A spin-1 Coulomb problem with Rashba coupling, in a Zeeman field

In effective atomic units, H = ½p² + 2(S_xp_y − S_yp_x) − ½S_z − 1/r, with spin-1 matrices S. Enclose E, the lowest level with J_z = L_z + S_z = 1, in the 2D continuum.

Bounds, including intermediate ones, are rounded outwards (lower ones down, upper ones up), and each ε up to which W ≥ 0 is proved is rounded down. Gaps and percentages come from the printed numbers.

Without the attraction, H₀ has the lowest band ½p² − √((2p_y)² + (2p_x)² + 0.5²). At its minimum the spin makes an angle with the field whose cosine is 0.125, and the energy is E₀ = −2²/2 − 0.5²/8 = −65/32.

Absorbing the coupling into a matrix gauge field costs at most (4 + 4)/2, so the diamagnetic inequality gives E ≥ −2 − 4 − 0.5 = −6.5. Giving 0.25p² to the attraction puts its lowest level in this sector, n = 1/2, at −2/0.5. Then the band of H₀ − 0.25p² starts at −2²/1 − 0.5·0.5²/8 = −257/64. Together, E ≥ −8.016. From above, the trial function e^(−λr) with n, m, spin = 1/2, 0, +1 has ⟨H⟩ = 0.5λ² − 2λ − 0.5, and λ = 2 gives E ≤ −2.5.

To prove E ≥ ε, show that H − ε has no negative eigenvalue. For a share t of the kinetic energy, write H − ε = [t(p² + λ²)/2 − 1/r] + W. The bracket is diagonal in the Sturmians, which are Coulomb functions with the common exponent λ and ⟨1/r⟩ = 1. Its entries are tλn − 1, with n = radial nodes + |m| + ½, so only the first few are negative. If W ≥ 0, then W ≥ WP(PWP)⁻¹PW for any projector P (Aronszajn), and with P on a few Sturmians that leaves a finite matrix. For one function φ, with w = ⟨s, Wφ⟩ on each Sturmian s, the determinant changes sign, so that one negative eigenvalue is lifted, if ⟨φ, Wφ⟩ + Σw²/(tλn − 1) < 0. Sturmians left out of a table have w = 0.

Take t = 0.4, λ = 3 and ε = −5.22. Then the band of H₀ − 0.2p² starts at −2²/1.2 − 0.6·0.5²/8 ≥ −3.35209. That is at least ε + tλ²/2 = −3.42, so W ≥ 0. For the single Sturmian φ with n, m, spin = 1/2, 0, +1,
  Wφ = [0.9/r + 0.72 + 2(S_xp_y − S_yp_x) − ½S_z]φ.
The table has each operator's element between s and φ at λ = 1. By scaling, w is their sum with the weights 0.72/3 = 0.24, 2 and −0.5/3 ≈ −0.166667, plus 0.9 for s = φ.
s (n, m, spin) | overlap | S_xp_y − S_yp_x | S_z | w | tλn − 1 | w²/(tλn − 1)
1/2, 0, +1 | 1/2 | 0 | 1/2 | 0.93667 | −0.4 | −2.1934
3/2, 0, +1 | −1/2 | 0 | −1/2 | −0.036667 | 0.8 | 0.00168
3/2, 1, 0 | 0 | 1/2 | 0 | 1.0000 | 0.8 | 1.2500
The last column and ⟨φ, Wφ⟩ = 0.93667 add up to −0.0051 < 0. That lifts the bracket's only negative entry, so E ≥ −5.22.

A mixture φ = Σ c·s does better, at t = 0.33, λ = 3 and ε = −4.58. Then the band of H₀ − 0.165p² starts at −2²/1.34 − 0.67·0.5²/8 ≥ −3.00602. That covers ε + tλ²/2 = −3.095. With ⟨X⟩ for ⟨s, Xφ⟩ at λ = 3,
  w = ⟨s, Wφ⟩ = 2.01·n·c + 0.08⟨1⟩ + 2⟨S_xp_y − S_yp_x⟩ − 0.5⟨S_z⟩.
s (n, m, spin) | c | ⟨1⟩ | ⟨S_xp_y − S_yp_x⟩ | ⟨S_z⟩ | w | tλn − 1 | w²/(tλn − 1)
1/2, 0, +1 | 20 | 3.3333 | −3.5000 | 3.3333 | 11.700 | −0.505 | −271.07
3/2, 0, +1 | 0 | −3.0000 | 0 | −3.0000 | 1.2600 | 0.485 | 3.2734
3/2, 1, 0 | −7 | −3.50000 | 12.9495 | 0 | 4.5140 | 0.485 | 42.013
5/2, 0, +1 | −1 | −0.83333 | 3.5000 | −0.83333 | 2.3250 | 1.475 | 3.6648
5/2, 1, 0 | 0 | 2.0207 | 0 | 0 | 0.16166 | 1.475 | 0.0177
5/2, 2, −1 | 2 | 1.6667 | −8.5732 | −1.6667 | −6.1297 | 1.475 | 25.473
7/2, 0, +1 | 0 | 0.50000 | 0 | 0.50000 | −0.21000 | 2.465 | 0.0179
7/2, 1, 0 | 0 | 0 | −2.2247 | 0 | −4.4494 | 2.465 | 8.0313
7/2, 2, −1 | 0 | −0.74536 | 0 | 0.74536 | −0.43231 | 2.465 | 0.0758
Here Σ cw = 187.8 and the last column sums to −188.5. Their total is negative, so E ≥ −4.58.

Now P takes all Sturmians with n ≤ N. The upper bound is Rayleigh–Ritz's in the same shells, with its own λ, and both are checked in interval arithmetic.
N | functions | λ | t | lower | upper | gap/binding | seconds, given λ
1/2 | 1 | 3 | 0.4 | −5.22 | −2.5 | 1.1 | 0.009
3/2 | 3 | 3 | 0.35 | −4.68 | −3.93 | 0.30 | 0.009
5/2 | 6 | 3 | 0.335 | −4.543 | −4.465 | 0.031 | 0.01
9/2 | 12 | 3 | 0.333 | −4.51864 | −4.5163 | 9.4e-4 | 0.01
13/2 | 18 | 3 | 0.332 | −4.517956 | −4.517892 | 2.6e-5 | 0.01
19/2 | 27 | 3 | 0.33 | −4.51793585 | −4.51793556 | 1.2e-7 | 0.01
The binding energy obeys 2.48668556 ≤ E₀ − E ≤ 2.48668585, and relative gaps use its lower end. The earlier lower bounds fall short of the best upper one by 80% (diamagnetic inequality), 141% (shared kinetic energy), 28% (one-function projection) and 2.5% (mixture).

Perturbation theory from −2 adds −0.5 at first order, and −2 (|m| = 1) at second order. Its total, −4.5000, is above the best upper bound by 0.72% of the binding energy.

At N = 13/2 and λ = 3, a small t leaves more Sturmians with tλn < 1, and a large t makes W ≥ 0 fail sooner:
t | 1/(tλ) | W ≥ 0 is proved up to ε = | lower
0.03 | 11.1 | −2.228 | none found
0.08 | 4.17 | −2.563 | −4.51862
0.2 | 1.67 | −3.425 | −4.51805
0.332 | 1.00 | −4.509 | −4.517956
0.66 | 0.505 | −8.863 | −8.87

The best Ritz function's moments (uncertified), with the first trial's in brackets, are ⟨1/r⟩ ≈ 4.14 (4.00), ⟨r⟩ ≈ 0.467 (0.500), ⟨S_xp_y − S_yp_x⟩ ≈ −2.17 (0) and ⟨S_z⟩ ≈ 0.548 (1.00). The weights of abs(m) = 0, 1 and 2 are 0.6176, 0.3131 and 0.0693.

Other levels, bounded the same way:
sector | level | lower | upper | level − E ≥ | ≤
J_z = 0 | 1 | −5.0509 | −5.0508 | −0.5330 | −0.5328
J_z = 2 | 1 | −2.8377 | −2.8376 | 1.6802 | 1.6804
J_z = −1 | 1 | −4.0621 | −4.0620 | 0.4558 | 0.4560

The sector's lowest level of H + gS_z is concave in g, and its slope is the mean ⟨S_z⟩. So the chords between lower bounds at ±g and E ≤ −4.51793556 enclose that mean.
g | lower at g | lower at −g | mean ≥ | ≤
0.1 | −4.46392473 | −4.57356550 | 0.540 | 0.557
0.01 | −4.51246083 | −4.52342705 | 0.5474 | 0.5492
0.002 | −4.51683955 | −4.51903280 | 0.54800 | 0.54862